The ground-state spin of spins 1/2 on a trivalent cage of 3 triangles, 3 quadrilaterals, 1 hexagon and 3 heptagons

All 16 sites have spin s = 1/2. H = Σ J Sᵢ·Sⱼ over 24 bonds:
J = 1 on the path 1–2–…–16, 1–12, 1–13, 2–4, 3–15, 5–8, 6–11, 7–10, 9–16, 14–16
Without diagonalizing, which total spin from 0 to 8 has the least energy E(S)? M is the total Sᶻ.

Bounds are rounded outwards (lower ones down, upper ones up). Differences and the percentage come from the printed bounds.

Lieb–Mattis fails on the loop 1–12–13–1, with its 3 antiferromagnetic bonds. A best collinear state turns 2, 5, 7, 9, 11, 13, 15 down and frustrates 1–12, 3–4, 14–16, for an energy −6 + 2×0.75 = −4.5 and |M| = 1. A matrix-product state certifies E(0) ≤ −7.8206. Any sector with a lower bound above that is out.

Split H − (5/2)M into solvable pieces, whose minima add up to a lower bound. S(A) sums the spins on the sites A, and a ⊗ b → c gives the sizes of two spins and of their sum. M′ is a piece's own M:
  S₁·S₂ − M′ is least at 1/2 ⊗ 1/2 → 0: −3/4 − 1×0 = −3/4; likewise S₃·S₁₅ and S₁₃·S₁₄
  (11/14) S₄·S₅ − (11/14)M′ is least at 1/2 ⊗ 1/2 → 0: (11/14)×(−3/4) − (11/14)×0 = −33/56; likewise S₉·S₁₆ and S₁₁·S₁₂
  (5/14) S₅·S₆ − (5/14)M′ is least at 1/2 ⊗ 1/2 → 0: (5/14)×(−3/4) − (5/14)×0 = −15/56; likewise S₅·S₈, S₆·S₁₁, S₈·S₉, S₉·S₁₀ and S₁₀·S₁₁
  (1/14) S₅·S(4,6) − (3/28)M′ is least at 1/2 ⊗ 1 → 1/2: (1/14)×(−1) − (3/28)×(1/2) = −1/8; likewise S₅·S(4,8), S₉·S(8,16), S₉·S(10,16), S₁₁·S(6,12) and S₁₁·S(10,12)
  (1/14) S₅·S(4,6,8) is least at 1/2 ⊗ 3/2 → 1: (1/14)×(−5/4) = −5/56; likewise S₉·S(8,10,16) and S₁₁·S(6,10,12)
  (1/2) S(1,12,13)² − (3/2)M′ is least at spin 1/2: (1/2)×(3/4) − (3/2)×(1/2) = −3/8; likewise S(2,3,4)² and S(14,15,16)²
  (1/2) S(5,7)·S(6,8) − (11/14)M′ is least at 1 ⊗ 1 → 1: (1/2)×(−1) − (11/14)×1 = −9/7; likewise S(6,10)·S(7,11) and S(7,9)·S(8,10)
Bonds in several pieces get their full J: 11/14 + 3×1/14 = 1 on 4–5; 1/2 + 5/14 + 2×1/14 = 1 on 5–6; 2×1/2 = 1 on 6–7 (and bonds equivalent by symmetry). The pieces' fields total 3/2 + 1 = 5/2 on 1, 2, 3, 13, 14, 15; 3/2 + 11/14 + 2×3/28 = 5/2 on 4, 12, 16; 2×11/14 + 2×5/14 + 2×3/28 = 5/2 on 5, 6, 8, 9, 10, 11; 3×11/14 = 33/14 on 7. The field missing on single spins costs at most (1/7)×(1/2) = 1/14. Subtract the squares' s(s+1) terms, 27/8. The sum is −3×3/4 − 3×33/56 − 6×15/56 − 6×1/8 − 3×5/56 − 3×3/8 − 3×9/7 − 1/14 − 27/8 = −211/14, so at M = S, E(S) ≥ −211/14 + (5/2)S. That reaches −7.8206 at S ≈ 2.90, and excludes S ≥ 3.

A moment bound minimizes ⟨H⟩ requiring only ⟨O†O⟩ ≥ 0 for spin polynomials O of a given degree (at degree 3, scalars and vectors on connected sites), and that S² acts as S(S+1) in the moments used. Optimality adds two facts about a sector's lowest state: ⟨[H, Sᵢ·Sⱼ×Sₖ]⟩ = 0, and ⟨[O, [H, O]]⟩ ≥ 0 for O = Σ c Sᵢ·Sⱼ. Certified bounds on E(S) (costs are for S = 0), with a dash where one wasn't run:
S | multiplets | degree 1 (26 moments, <0.1 s) ≥ | degree 2 (978, 1 s) ≥ | + optimality (978, 2 s) ≥ | + degree 3 (2329, 10 s) ≥ | trial ≤
0 | 1430 | −14.0001 | −8.1173 | −8.0733 | −7.9243 | −7.8206
1 | 3432 | −13.7954 | −7.9573 | −7.8988 | −7.7857 | −7.7174
2 | 3640 | −13.1400 | −7.2980 | – | – | –
The spins not listed are already excluded.

Degree 1 removes none; degree 2 removes S = 2; optimality removes none; degree 3 removes S = 1. E(0) is enclosed to 0.1037 (1.3% of 7.8206). So the ground state has S = 0, and not the collinear 1. The lowest level of another spin lies between −7.7857 + 7.8206 = 0.0349 and −7.7174 + 7.9243 = 0.2069 higher. In H − hM, no higher spin crosses before h = 0.0349.

Uncertified, symmetrized ⟨Sᵢ·Sⱼ⟩ at S = 0 in the last relaxation (trial state in brackets), for one bond of each symmetry class: −0.51 (−0.54) on 1–2, −0.25 (−0.27) on 1–12, −0.13 (−0.08) on 1–13, −0.35 (−0.31) on 4–5, −0.38 (−0.38) on 5–6, −0.40 (−0.39) on 6–7.